Three bosons in a tilted box with two barriers, in one dimension

Three bosons (ħ = m = 1) move in the continuum between hard walls at x = ±4, in the potential v(x) = 0.5χ[−2, −1] + 0.1x + 2χ[1, 2], where χ is 1 on its interval and 0 elsewhere. They have the Rydberg-dressed repulsion w(r) = 2/[1 + (r/2)⁶]. E is the lowest level, and E′ the second level.

Bounds, including those on one-particle levels, are rounded outwards (lower ones down, upper ones up). Tabulated gaps come from the printed numbers.

The lowest one-particle levels are:
orbital | free wavenumber | energy to first order in v | certified at least
1 | (1/8)π | 0.077 + 0.429 | 0.175
2 | (1/4)π | 0.308 + 0.511 | 0.542
3 | (3/8)π | 0.694 + 0.086 | 1.025
4 | (1/2)π | 1.234 + 0.313 | 1.482
Dropping w gives E ≥ 3 × 0.175 = 0.525.

A preliminary trial state gives E ≤ 2.77. Bazley's inequality w ≥ P[P(w + c)⁻¹P]⁻¹P − c holds for any projection P and shift c > 0. If P keeps the orbital products with energy under the cutoff 2.77 + 3c, all others stay at or above 2.77, and a finite matrix gives the bound. Projected singly, the pairs in the orbitals (1,1,1), even or odd under exchange, would trade means for harmonic means:
pair | number | ⟨w⟩ | 1/⟨1/(w + 0.2)⟩ − 0.2
(1,1) even | 3 | 1.565 | 1.038
First order is about 0.525 + 3 × 1.565 ≈ 5.220. The cutoff 3.37 keeps 18 states and gives 2.610. The best trial state's main configurations in the first eight orbitals have these uncertified weights.
orbitals | energy | in that matrix's lowest state | in the best trial state
(1,1,3) | 2 × 0.175 + 1.025 = 1.375 | 0.4805 | 0.5880
(2,2,3) | 2 × 0.542 + 1.025 = 2.109 | 0.2943 | 0.2312
(1,3,4) | 0.175 + 1.025 + 1.482 = 2.682 | 0.0924 | 0.0441
(1,1,4) | 2 × 0.175 + 1.482 = 1.832 | 0.0171 | 0.0158
(2,2,4) | 2 × 0.542 + 1.482 = 2.566 | 0.0216 | 0.0150
(2,2,2) | 3 × 0.542 = 1.626 | 0.0158 | 0.0149
(1,1,2) | 2 × 0.175 + 0.542 = 0.892 | 0.0112 | 0.0145
all others | – | 0.0671 | 0.0765

Rayleigh–Ritz gives upper bounds, and gaps are relative to w's effect, 2.24.
c | cutoff | states | lower | upper | gap | time
0.2 | 3.37 | 18 | 2.61 | 2.86 | 11% | 20 ms
1 | 5.77 | 49 | 2.752 | 2.782 | 1.3% | 30 ms
3 | 11.77 | 157 | 2.7682 | 2.7693 | 0.049% | 40 ms
7 | 23.77 | 466 | 2.768901 | 2.768965 | 0.0029% | 0.097 s
15 | 47.77 | 1353 | 2.768914 | 2.768960 | 0.0021% | 0.87 s
So 2.768914 ≤ E ≤ 2.768960. Even without w, the enclosures of the orbital energies would leave a gap of 2.2×10⁻⁵. The trial state has ⟨Σw⟩ ≈ 1.02 and largest natural occupations 1.451, 0.965, 0.576, 0.004.

The same method encloses the other states.
state | bound without w | main orbitals and weight | lower | upper | minus E
second level | 0.892 | (1,2,3), 44% | 3.550685 | 3.550746 | [0.781725, 0.781832]
third level | 1.259 | (1,1,1), 36% | 3.874007 | 3.874063 | [1.105047, 1.105149]

Other repulsions give:
w | E | E′ − E
0.2/[1 + (r/2)⁶] | [0.97533, 0.97536] | [0.40928, 0.40935]
0.5/[1 + (r/2)⁶] | [1.56445, 1.56450] | [0.25171, 0.25182]
1/[1 + (r/2)⁶] | [2.16016, 2.16023] | [0.28855, 0.28868]
3/[1 + (r/2)⁶] | [3.22344, 3.22353] | [1.16294, 1.16315]